Consistent marginals for the spin-(1, ½) XXZ chain with a field along z and a field along x

Each cell n ∈ ℤ has spins aₙ and bₙ of lengths 1 and ½ (ħ = 1), and

H = Σₙ [aˣₙbˣₙ + aʸₙbʸₙ + bˣₙaˣₙ₊₁ + bʸₙaʸₙ₊₁ + 3 (aᶻₙbᶻₙ + bᶻₙaᶻₙ₊₁) − 0.25 (aᶻₙ + bᶻₙ + aˣₙ + bˣₙ)].

Bound the ground-state energy per cell, e, by requiring a cluster's density matrix to look translation invariant.

Gaps and percentages come from the printed, rounded numbers, unless stated otherwise.

On the consecutive sites a₁, b₁, a₂, b₂ (written a₁…b₂), sharing each term equally among its copies gives

K = (1/2) (aˣ₁bˣ₁ + aʸ₁bʸ₁ + aˣ₂bˣ₂ + aʸ₂bʸ₂) + bˣ₁aˣ₂ + bʸ₁aʸ₂ + (3/2) (aᶻ₁bᶻ₁ + aᶻ₂bᶻ₂) + 3 bᶻ₁aᶻ₂ − (1/8) (aᶻ₁ + aᶻ₂ + bᶻ₁ + bᶻ₂ + aˣ₁ + aˣ₂ + bˣ₁ + bˣ₂),

whose translates add up to H. The lowest of the 36 levels of K is −3.3678. So e ≥ −3.3678 (bounds are verified and rounded outwards). Averaged over translations, the true state has the same reduced density matrix (marginal) on a₁b₁ and a₂b₂, and minimizing ⟨K⟩ under that condition raises the bound to −3.3052. To see what matters, each row below requires one more operator to have the same mean on all its copies in the cluster. Each was picked for its gain and simplicity, from up to 13 tried at that step.

operator | copies' means in the previous optimal density matrix | e ≥ | part of the full gain so far | lost if only this row is dropped (from unrounded values)
aᶻₙ | 0.975, 0.909 | −3.3539 | 22% | 8%
aˣₙ | 0.31, 0.05 | −3.3291 | 62% | 23%
aᶻₙbᶻₙ | −0.456, −0.477 | −3.3178 | 80% | 34%
(aᶻₙ)² | 0.985, 0.954 | −3.3117 | 90% | 14%
bˣₙ | −0.002, 0.11 | −3.3055 | 99.5% | 10%

The multipliers of these conditions add terms that cancel between translates. Rounded, they give the certificate

K′ = 0.5 (aˣ₁bˣ₁ + aʸ₁bʸ₁) + 0.5 (aˣ₂bˣ₂ + aʸ₂bʸ₂) + bˣ₁aˣ₂ + bʸ₁aʸ₂ + 2.8 aᶻ₁bᶻ₁ + 0.2 aᶻ₂bᶻ₂ + 3 bᶻ₁aᶻ₂ + 0.7 aᶻ₁ − 0.95 aᶻ₂ − 0.125 bᶻ₁ − 0.125 bᶻ₂ − 0.25 aˣ₂ − 0.2 bˣ₁ − 0.05 bˣ₂ + 0.5 (aᶻ₁)² − 0.5 (aᶻ₂)².

The lowest of the 36 levels of K′ is −3.3064. So e ≥ −3.3064. The last row's −3.3055 uses the multipliers before rounding, and the full −3.3052 uses all the conditions, in separate certificates.

Matrix-product states of bond dimension χ give e ≤ −3.29977 (χ = 2) and −3.30016 (χ = 4 to 32). The best product state found has −3.13506, so the correlation energy is about 0.16510. The table's three lower bounds impose no condition, equal means for the terms of H, and equal marginals. The gap from the third to −3.30016 is given relative to the correlation energy.

best cluster tried of each length | states | no condition | terms of H | marginals | gap | time
a₁b₁a₂ | 18 | −3.3531 | −3.3531 | −3.3531 | 32% | 0.02 s
a₁…b₂ | 36 | −3.3678 | −3.3054 | −3.3052 | 3.1% | 0.03 s
a₁…a₃ | 108 | −3.329 | −3.30055 | −3.30033 | 0.10% | 0.2 s
a₁…b₃ | 216 | −3.343 | −3.30040 | −3.30032 | 0.097% | 1 s

Hence −3.30032 ≤ e ≤ −3.30016. The lower bound comes from the marginals on a₁…b₃, by a separate certificate that is not printed. On a₁…b₃, operators outside H close 33% of the gap left at −3.30040.

uncertified mean (a selection) | optimum on 4 spins | on 6 | trial state
aˣₙbˣₙ + aʸₙbʸₙ | −0.174 | −0.165 | −0.164
bˣₙaˣₙ₊₁ + bʸₙaʸₙ₊₁ | −0.174 | −0.165 | −0.164
aᶻₙbᶻₙ | −0.469 | −0.471 | −0.471
bᶻₙaᶻₙ₊₁ | −0.469 | −0.471 | −0.471
aᶻₙ | 0.964 | 0.969 | 0.969
bᶻₙ | −0.468 | −0.472 | −0.472
aˣₙ | 0.077 | 0.074 | 0.074
bˣₙ | 0.001 | 0.002 | 0.002

The optimum has entropy under 0.01 bits on a₁…b₂ but 0.24 on a₁b₁, a drop that no translation-invariant state can have. On a₁…b₃ the drop is 0.22 bits.

With coefficient g on O = aˣₙ + bˣₙ, equal marginals within a₁…a₃ and freshly optimized trial states with χ ≤ 16 give:

g | e ≥ | e ≤ | product state | gap | ⟨O⟩ at the optimum | in the trial state
−0.125 | −3.29321 | −3.29306 | −3.12752 | 0.091% | 0.038 | 0.038
−0.25 | −3.30033 | −3.30016 | −3.13506 | 0.10% | 0.076 | 0.076
−0.375 | −3.31217 | −3.31196 | −3.14760 | 0.13% | 0.113 | 0.113
−0.5 | −3.32868 | −3.32841 | −3.16512 | 0.17% | 0.151 | 0.150
−0.75 | −3.37551 | −3.37497 | −3.21488 | 0.34% | 0.224 | 0.222